Two coupled potential curves

(a) A particle on the line with two internal states has H = −d²/dx² + [[V₁, C], [C, V₂]] (ħ²/2m = 1), with V₁ = x² + x, V₂ = 9x² and C = x/2. Enclose its lowest energy E₀.
(b) As in (a), with V₁ = x² + 2x.

Bounds are rounded outwards (lower ones down, upper ones up). Gaps and percentages come from the rounded numbers as printed.

(a) Each channel obeys −d²/dx² ≥ W′ − W² with a W of its own. So with Uᵢ = Vᵢ + Wᵢ′ − Wᵢ², H ≥ E if U₁ > E and (U₁ − E)(U₂ − E) ≥ C² everywhere.

Take W₁ = W₂ = x + 1/2, and E = 17/25. Then
  U₁ − E = 7/100
  U₂ − E = 8x² − x + 7/100
  (U₁ − E)(U₂ − E) − C² = 31x²/100 − 7x/100 + 49/10000 = (1/4)(x − 7/50)² + 3x²/50
so E₀ ≥ 17/25 = 0.68.

Take W₁ = x + 1/2 and W₂ = x, and E = 7/10. Then
  U₁ − E = 1/20
  U₂ − E = 8x² + 3/10
  (U₁ − E)(U₂ − E) − C² = 3x²/20 + 3/200
so E₀ ≥ 7/10 = 0.7.

Upper bound. Put exp(−a(x − bᵢ)²/2) in channel i, with overlap exp(−a(b₁ − b₂)²/4). For a = 1, b₁ = −1/2 and b₂ = −1/2, the channels' energies are 1/2 + 1/2 − 1/4 = 3/4 and 1/2 + 9/2 + 9/4 = 29/4, and their coupling is −1/4. So E₀ ≤ 4 − √((13/4)² + 1/16) = 4 − √170/4 < 0.7404.

So 0.7000 ≤ E₀ ≤ 0.7404, a gap of 4.0% of the height above the lower adiabatic curve's minimum (1.01). Numerically (uncertified) E₀ ≈ 0.73482. On the same scale the lower bounds 0.6800 and 0.7000 miss it by 5.4% and 3.4%, and the upper by 0.55%.

(b) Take W₁ = x + 1 and W₂ = 0, and E = −1/25. Then
  U₁ − E = 1/25
  U₂ − E = 9x² + 1/25
  (U₁ − E)(U₂ − E) − C² = 11x²/100 + 1/625
so E₀ ≥ −1/25 = −0.04.

For a = 1, b₁ = −1 and b₂ = −1, the channels' energies are 1/2 + 1/2 − 1 = 0 and 1/2 + 9/2 + 9 = 14, and their coupling is −1/2. So E₀ ≤ 7 − √(7² + 1/4) = 7 − √197/2 < −0.0178.

So −0.0400 ≤ E₀ ≤ −0.0178, a gap of 2.2% of the height above the lower adiabatic curve's minimum (1.00). Numerically (uncertified) E₀ ≈ −0.02016. On the same scale the lower bound misses it by 2.0%, and the upper by 0.24%.